Two-electron density-matrix bounds for H₂PS with P–H1 at 2.4 Å, (5e, 5o)

The model geometry is Cs, with these bond lengths in Å: P–S 1.98; each P–H 1.43. Angles: H1–P–H2 100°, H1–P–S 110°. From there P–H1 is set to 2.4 Å, the pieces moving rigidly. H is the Coulomb Hamiltonian of 5 electrons in the 5 natural orbitals of a doublet CASSCF/cc-pVDZ solution, with 14 inner orbitals kept full. This finite model is defined by its integrals in double precision, and its lower bounds say nothing about the continuum.

Orbitals (main atomic weights):
1: σ(P–S); S 3p 56%, P 3p 39%
2: π(P–S); S 3p 54%, P 3p 41%
3: on H1; H1 1s 87%, S 3p 9%
4: π*(P–S); P 3p 56%, S 3p 36%
5: σ*(P–S); P 3p 40%, S 3p 36%

The determinant Φ with occupations |22100⟩ and unpaired spins up lies at −739.3162 hartree. E is H's lowest doublet eigenvalue, in millihartree (mEh) from there, and −E will be called the correlation energy. How closely does each positivity condition bound E, and what does it forbid?

Energy bounds are rounded outwards (lower ones down, upper ones up). The gaps and percentages that follow come from the printed numbers, and are rounded down where marked ≥.

⟨H⟩ is linear in the one- and two-electron density matrices (the moments), so its minimum under conditions that every state obeys is a lower bound, here certified in interval arithmetic. The minimizing moments are called the optimum. With annihilators a, occupations n = a†a and their total N, ⟨B†B⟩ ≥ 0 for any linear combination B of monomials aa (D), a†a† (Q) or a†a (G). For aaa (T1) or a†aa (T2), the three-electron terms cancel in ⟨B†B + BB†⟩ ≥ 0. With S_z = S = 1/2, the sum rules are ⟨X(N↑ − 3)⟩ = ⟨X(N↓ − 2)⟩ = ⟨XS₊⟩ = 0 for X = 1 or a†a. They fix 3 ↑↑, 6 ↑↓ and 1 ↓↓ electron pairs, and 1, 6 and 3 hole pairs. The 465 distinct moments fill blocks of these sizes.
operators | size
D, Q, ΔS_z = 0 | 25
D, Q, ΔS_z = ±1 | 10
G, ΔS_z = 0 | 50
G, ΔS_z = ±1 | 25
T1, ΔS_z = ±1/2 | 50
T1, ΔS_z = ±3/2 | 10
T2, ΔS_z = ±1/2 | 175
T2, ΔS_z = ±3/2 | 50

H couples Φ by V = 96 mEh to a function with occupations |20120⟩ that lies Δ = 456 above it, so those two alone reach about Δ/2 − √(V² + Δ²/4) = −19. Full CI (75 doublet functions) gives a state Ψ with the leading weights |22100⟩ 0.914, |20120⟩ 0.034, |21110⟩ 0.023, |11111⟩ 0.013, |02102⟩ 0.0056, |20210⟩ 0.0030 and occupations 1.970, 1.883, 1.002, 0.116, 0.029. Ψ proves E ≤ −56.1687 and is numerically exact, so a lower bound's gap to that is its own slack. Among cheaper upper bounds, CISD (46 functions) gives −54.26 and CISDT (70 functions) gives −54.86, with excitations counted by orbital occupations.

In the ladder, Pauli caps each spin orbital at one electron. An eigenvalue is the least value of a condition's mean square over B with coefficients of norm 1, and the last column has those below −10⁻⁵ of the next two conditions, at each optimum.
conditions | E ≥ | gap | gap over −E | seconds | eigenvalues
D | −759 | 702.8313 | 1251% | 0.1 | Q −1.5, G −3.8
D+Pauli | −570 | 513.8313 | 915% | 0.08 | Q −0.99, G −2.5
DQ | −166.6 | 110.4313 | 197% | 0.1 | G −0.45, T1 −0.21
DG | −59.19 | 3.0213 | 5.4% | 0.2 | Q −0.015, T1 −0.013
DQG | −58.23 | 2.0613 | 3.7% | 0.2 | T1 −0.0048, T2 −0.0070
DQG+T1 | −56.890 | 0.7213 | 1.3% | 0.3 | T2 −0.0012
DQG+T2 | −56.2617 | 0.0930 | 0.17% | 1.7 | T1 −0.00004
DQG+T1+T2 | −56.2566 | 0.0879 | 0.16% | 1.8 | –

D alone lets orbital 1 [σ(P–S)] hold 2.37 electrons, and Pauli closes 27% of the D gap.

The D+Pauli optimum violates Q, for example on orbital 1 [σ(P–S)]. For B = a†₁↑a†₁↓, B†B = (1−n₁↑)(1−n₁↓) = 1 − n₁↑ − n₁↓ + n₁↑n₁↓ has the mean 0.007 in Ψ, but −0.818 in that optimum. In all, Q closes 79% of the D+Pauli gap. Imposing this inequality alone gives E ≥ −498, or 18% of the gain from Q.

The DQ optimum violates G, for example on orbitals 1 [σ(P–S)], 2 [π(P–S)], 4 [π*(P–S)] and 5 [σ*(P–S)]. Take B₁ = a†₅↑a₁↑, B₂ = a†₄↓a₂↓ and B₃ = a†₂↑a₄↑.
rounded mean of | Ψ | DQ
B₁†B₁ = n₁↑(1−n₅↑) = n₁↑ − n₁↑n₅↑ | 0.984 | 0.909
B₂†B₂ = n₂↓(1−n₄↓) = n₂↓ − n₂↓n₄↓ | 0.931 | 0.892
B₃†B₃ = (1−n₂↑)n₄↑ = n₄↑ − n₂↑n₄↑ | 0.048 | 0.084
B₁†B₂ = a†₁↑a₅↑a†₄↓a₂↓ = −a†₁↑a†₄↓a₅↑a₂↓ | 0.011 | 0.000
B₁†B₃ = a†₁↑a₅↑a†₂↑a₄↑ = −a†₁↑a†₂↑a₅↑a₄↑ | −0.041 | −0.272
B₂†B₃ = a†₂↓a₄↓a†₂↑a₄↑ = a†₂↑a†₂↓a₄↓a₄↑ | −0.180 | −0.273
For B = B₁ + B₂ + 3B₃, the last column gives ⟨B†B⟩ = 0.909 + 0.892 + 9×0.084 + 2×0.000 − 6×0.272 − 6×0.273 = −0.713, against 1.043 in Ψ. In all, G closes 98% of the DQ gap. Imposing this 3×3 block alone gives E ≥ −158.3, or 7.7% of the gain from G. All of G on these 4 orbitals gives E ≥ −80.0, or 80% of that gain.

The DG optimum violates Q, for example on orbitals 1 [σ(P–S)], 2 [π(P–S)], 4 [π*(P–S)] and 5 [σ*(P–S)]. Take B₁ = a†₅↑a†₅↓, B₂ = a†₄↑a†₄↓, B₃ = a†₂↑a†₂↓ and B₄ = a†₁↑a†₁↓.
rounded mean of | Ψ | DG
B₁†B₁ = (1−n₅↑)(1−n₅↓) = 1 − n₅↑ − n₅↓ + n₅↑n₅↓ | 0.978 | 0.978
B₂†B₂ = (1−n₄↑)(1−n₄↓) = 1 − n₄↑ − n₄↓ + n₄↑n₄↓ | 0.921 | 0.918
B₃†B₃ = (1−n₂↑)(1−n₂↓) = 1 − n₂↑ − n₂↓ + n₂↑n₂↓ | 0.039 | 0.042
B₄†B₄ = (1−n₁↑)(1−n₁↓) = 1 − n₁↑ − n₁↓ + n₁↑n₁↓ | 0.007 | 0.008
B₁†B₂ = a₅↓a₅↑a†₄↑a†₄↓ = a†₄↑a†₄↓a₅↓a₅↑ | 0.005 | 0.011
B₁†B₃ = a₅↓a₅↑a†₂↑a†₂↓ = a†₂↑a†₂↓a₅↓a₅↑ | −0.018 | −0.040
B₁†B₄ = a₅↓a₅↑a†₁↑a†₁↓ = a†₁↑a†₁↓a₅↓a₅↑ | −0.080 | −0.095
B₂†B₃ = a₄↓a₄↑a†₂↑a†₂↓ = a†₂↑a†₂↓a₄↓a₄↑ | −0.180 | −0.187
B₂†B₄ = a₄↓a₄↑a†₁↑a†₁↓ = a†₁↑a†₁↓a₄↓a₄↑ | −0.015 | −0.031
B₃†B₄ = a₂↓a₂↑a†₁↑a†₁↓ = a†₁↑a†₁↓a₂↓a₂↑ | 0.004 | −0.002
For B = B₁ + B₂ + 4B₃ + 5B₄, the last column gives ⟨B†B⟩ = 0.978 + 0.918 + 16×0.042 + 25×0.008 + 2×0.011 − 8×0.040 − 10×0.095 − 8×0.187 − 10×0.031 − 40×0.002 = −0.366, against 0.334 in Ψ. In all, Q closes 32% of the DG gap. Imposing this 4×4 block alone gives E ≥ −58.66, or 55% of the gain from Q. All of Q on these 4 orbitals gives E ≥ −58.42, or 80% of that gain.

The DQG optimum violates T1, for example on orbitals 1 [σ(P–S)], 2 [π(P–S)], 4 [π*(P–S)] and 5 [σ*(P–S)]. Take B₁ = a₄↓a₁↓a₁↑ and B₂ = a₅↓a₂↑a₁↓ (braces are anticommutators).
rounded mean of | Ψ | DQG
{B₁†, B₁} = n₁↑n₁↓n₄↓ + (1−n₁↑)(1−n₁↓)(1−n₄↓) = 1 − n₁↑ − n₁↓ − n₄↓ + n₁↑n₁↓ + n₁↑n₄↓ + n₁↓n₄↓ | 0.0458 | 0.0486
{B₂†, B₂} = n₁↓n₂↑n₅↓ + (1−n₁↓)(1−n₂↑)(1−n₅↓) | 0.0012 | 0.0002
{B₁†, B₂} = −[n₁↓ + (1−n₁↓)]a†₁↑a†₄↓a₅↓a₂↑ = −a†₁↑a†₄↓a₅↓a₂↑ | 0.0061 | 0.0080
In the last column the cross term's size exceeds the Cauchy–Schwarz limit √(0.0486×0.0002) = 0.0031. For B = B₁ − 4B₂, ⟨B†B + BB†⟩ = 0.0486 + 16×0.0002 − 8×0.0080 = −0.0122, against 0.0162 in Ψ. In all, T1 closes 65% of the DQG gap. Imposing this 2×2 block alone gives E ≥ −58.21, or 1.5% of the gain from T1. All of T1 on these 4 orbitals gives E ≥ −57.328, or 67% of that gain.

The DQG optimum violates T2, for example on orbitals 1 [σ(P–S)], 2 [π(P–S)], 4 [π*(P–S)] and 5 [σ*(P–S)]. Take B₁ = a†₅↑a₅↓a₂↓ and B₂ = a†₄↑a₅↓a₁↓.
rounded mean of | Ψ | DQG
{B₁†, B₁} = n₂↓(1−n₅↑)n₅↓ + (1−n₂↓)n₅↑(1−n₅↓) = n₅↑ − n₂↓n₅↑ + n₂↓n₅↓ − n₅↑n₅↓ | 0.0096 | 0.0087
{B₂†, B₂} = n₁↓(1−n₄↑)n₅↓ + (1−n₁↓)n₄↑(1−n₅↓) | 0.0012 | 0.0000
{B₁†, B₂} = −[n₅↓ + (1−n₅↓)]a†₂↓a†₄↑a₅↑a₁↓ = −a†₂↓a†₄↑a₅↑a₁↓ | 0.0024 | 0.0038
In the last column B₂ has a mean square of about zero, which by Cauchy–Schwarz leaves no room for such a cross term. For B = B₁ − 2B₂, ⟨B†B + BB†⟩ = 0.0087 + 4×0.0000 − 4×0.0038 = −0.0065, against 0.0048 in Ψ. In all, T2 closes 95% of the DQG gap. Imposing this 2×2 block alone gives E ≥ −58.21, or 1.0% of the gain from T2. All of T2 on these 4 orbitals gives E ≥ −57.194, or 53% of that gain.

T2 closes 88% of the DQG+T1 gap. Its eigenvalue −0.0012 at that optimum belongs to B = 0.42 n₄↑a₂↑ − 0.29 a†₂↓a₄↓a₂↑ + 0.26 n₄↓a₂↑ + 0.24 a†₄↓a₄↑a₂↓ + 0.20 n₄↓a₄↑ + …

The optima's moments, here and above, are uncertified. In this selection, n with no arrow counts both spins, and S is an orbital's spin.
rounded mean of | Ψ | DQG+T1+T2 | DQG+T1 | DQG | DQ
n₁ | 1.970 | 1.970 | 1.968 | 1.967 | 1.821
n₂ | 1.883 | 1.883 | 1.882 | 1.875 | 1.809
n₃ | 1.002 | 1.002 | 1.002 | 1.002 | 1.001
n₄ | 0.116 | 0.116 | 0.116 | 0.124 | 0.190
n₅ | 0.029 | 0.030 | 0.031 | 0.032 | 0.179
a†₄↑a†₄↓a₂↓a₂↑ | −0.180 | −0.179 | −0.180 | −0.185 | −0.273
a†₅↑a†₅↓a₁↓a₁↑ | −0.080 | −0.081 | −0.081 | −0.088 | −0.274
a†₅↑a†₅↓a₂↓a₂↑ | −0.018 | −0.017 | −0.017 | −0.030 | −0.017
S₃·S₄ | −0.013 | −0.013 | −0.013 | −0.015 | 0.001
S₂·S₃ | −0.011 | −0.011 | −0.011 | −0.012 | 0.006

So −56.2566 ≤ E ≤ −56.1687. CISD provably holds at least 54.26/58.23 ≥ 93.1% of the correlation energy by DQG, and 54.26/56.2566 ≥ 96.4% by DQG+T1+T2.